Forces and potentials from energy bounds for ¹Σ⁺ and ³Σ⁺ in two electrons on charges 3/2 and 1 at R = 1.5 bohr

Two electrons move in the continuum around fixed point charges: X(1) and X(2) are a distance R apart, where R = 1.5. In atomic units Ĥ = h₁ + h₂ + 1/r₁₂, with h = −∇²/2 − (3/2)/r_X(1) − 1/r_X(2). Energies omit the Coulomb energy among the centres, (3/2)/1.5 = 1. The point group is C∞v, of whose rotations about the z axis only multiples of 45° are used to sort the states. In each of the sectors ¹Σ⁺ (totally symmetric) and ³Σ⁺, the levels are E₀ ≤ E₁ ≤ …, with each multiplet counted once. What does an enclosure of E₀ prove about the exact state?

Bounds are rounded outwards (lower ones and ρ down, upper ones up), and the factor 2λ + 2c − s is rounded up. Relative widths come from the printed numbers.

Certified lower bounds on the levels of h include −1.8492 (1σ), −0.9990 (2σ), −0.5853 (3σ) and −0.3929 (4σ). Their sums bound the levels of Ĥ, as the repulsion is positive. Bazley's projection, 1/r₁₂ ≥ (Q r₁₂ Q)⁻¹ with Q spanned by the pairs of 37 orbitals, restores part of it:

sector | some low configurations without repulsion | Bazley's E₀ ≥ | Bazley's E₁ ≥
¹Σ⁺ | (1σ)² −3.6984, 1σ 2σ −2.8482, 1σ 3σ −2.4345 | −2.9181 | −2.2216
³Σ⁺ | 1σ 2σ −2.8482, 1σ 3σ −2.4345, 1σ 4σ −2.2421 | −2.3740 | −2.1250

A normalized ψ of K correlated Gaussians has λ = ⟨Ĥ⟩ and r = (Ĥ − λ)ψ. Even with half its kinetic energy, h is certified to stay above −3. So with T the electrons' kinetic energy and any s > 0, Ĥ + c ≥ (T + s)/2 for c = 6 + s/2. Given ρ ≤ E₁ and μ ≥ ⟨r|(Ĥ + c)⁻¹|r⟩, the weighted Temple inequality bounds λ − E₀ by ε = μ(ρ + c)/(ρ − λ). Where Bazley's bound on E₀ is closer, ε is the distance to that. The part χ of ψ orthogonal to the exact state lies above ρ and has ⟨χ|Ĥ − E₀|χ⟩ ≤ ε, so ‖χ‖² ≤ b = ε/(ρ − λ) and ⟨χ|T|χ⟩ ≤ τ = 2ε + (2λ + 2c − s)b. By hydrogen's inequality ⟨χ|1/r|χ⟩ ≤ ‖χ‖‖∇χ‖, its 1/r₁₂ is at most √(bτ), and its Σ1/r over both electrons twice that. For an operator A ≥ 0, √⟨A⟩ obeys the triangle inequality, so the exact mean lies between the two values (√⟨ψ|A|ψ⟩ ± √⟨χ|A|χ⟩)², once the larger is divided by 1 − b. Each step is rounded outwards, with μ covering the rounding of λ, and each ± has one more unit in its last digit for the rounding of the root before it.

¹Σ⁺ has ρ = −2.222, s = 2 and c = 7. Some smaller bases give:

K | λ | μ | ε | b | τ | √(T in ψ) ± √τ | exact T
32 | −2.88100 | 0.000680 | 0.00494 | 0.00750 | 0.0567 | 1.334 ± 0.240 | [1.1, 2.5]
64 | −2.881263 | 5.91×10⁻⁵ | 0.000429 | 0.000651 | 0.00493 | 1.3341 ± 0.0704 | [1.59, 1.98]
128 | −2.8812847 | 4.95×10⁻⁶ | 0.0000359 | 5.45×10⁻⁵ | 0.000412 | 1.3341 ± 0.0204 | [1.72, 1.84]

At K = 256 (44 s), λ = −2.88128624 and μ = 4.91×10⁻⁷. Rounding up, ε = 0.00000356, b = 0.00000356/0.65928624 = 5.40×10⁻⁶, τ = 2·0.00000356 + 6.24·5.40×10⁻⁶ = 4.09×10⁻⁵ and √(bτ) = 1.49×10⁻⁵.

A | mean in ψ | its root ± √(bound in χ) | exact mean | relative width
T | 1.779927 | 1.33414 ± 0.00641 | [1.762, 1.798] | 2.0%
1/r₁₂ | 0.711048 | 0.84324 ± 0.00388 | [0.704, 0.718] | 2.0%
Σ1/r_X(1) | 2.436480 | 1.56092 ± 0.00547 | [2.419, 2.454] | 1.4%
Σ1/r_X(2) | 1.717542 | 1.31055 ± 0.00547 | [1.703, 1.732] | 1.7%

³Σ⁺ has ρ = −2.125, s = 2 and c = 7. Some smaller bases give:

K | λ | μ | ε | b | τ | √(T in ψ) ± √τ | exact T
32 | −2.3661 | 0.00151 | 0.0079 | 0.0328 | 0.255 | 1.402 ± 0.506 | [0.8, 3.8]
64 | −2.36675 | 0.000130 | 0.00263 | 0.0109 | 0.0846 | 1.402 ± 0.292 | [1.2, 3.0]
128 | −2.366798 | 1.42×10⁻⁵ | 0.000287 | 0.00119 | 0.00923 | 1.4016 ± 0.0962 | [1.70, 2.25]

At K = 256 (41 s), λ = −2.3668031 and μ = 1.39×10⁻⁶. Rounding up, ε = 0.0000281, b = 0.0000281/0.2418031 = 0.000117, τ = 2·0.0000281 + 7.27·0.000117 = 0.000907 and √(bτ) = 0.000326.

A | mean in ψ | its root ± √(bound in χ) | exact mean | relative width
T | 1.96435 | 1.4016 ± 0.0303 | [1.88, 2.06] | 9.2%
1/r₁₂ | 0.44726 | 0.6688 ± 0.0182 | [0.423, 0.473] | 11%
Σ1/r_X(1) | 2.06299 | 1.4363 ± 0.0257 | [1.98, 2.14] | 7.8%
Σ1/r_X(2) | 1.68392 | 1.2977 ± 0.0257 | [1.61, 1.76] | 8.9%

The total energy E is E₀ ∈ [λ − ε, λ] plus the centres' own 1. The virial theorem gives the force on a uniform stretch, −R dE/dR = E + ⟨T⟩:

state | E | E + ⟨T⟩ | dE/dR | the frame tends to
¹Σ⁺ | [−1.8813, −1.8812] | [−0.1193, −0.0832] | [0.055, 0.080] | shrink
³Σ⁺ | [−1.3669, −1.3668] | [0.5131, 0.6932] | [−0.47, −0.34] | expand

The exact means are ordered (with overlapping ones in braces) as follows.
T: ¹Σ⁺ < ³Σ⁺
1/r₁₂: ³Σ⁺ < ¹Σ⁺
Σ1/r_X(1): ³Σ⁺ < ¹Σ⁺
Σ1/r_X(2): {³Σ⁺, ¹Σ⁺}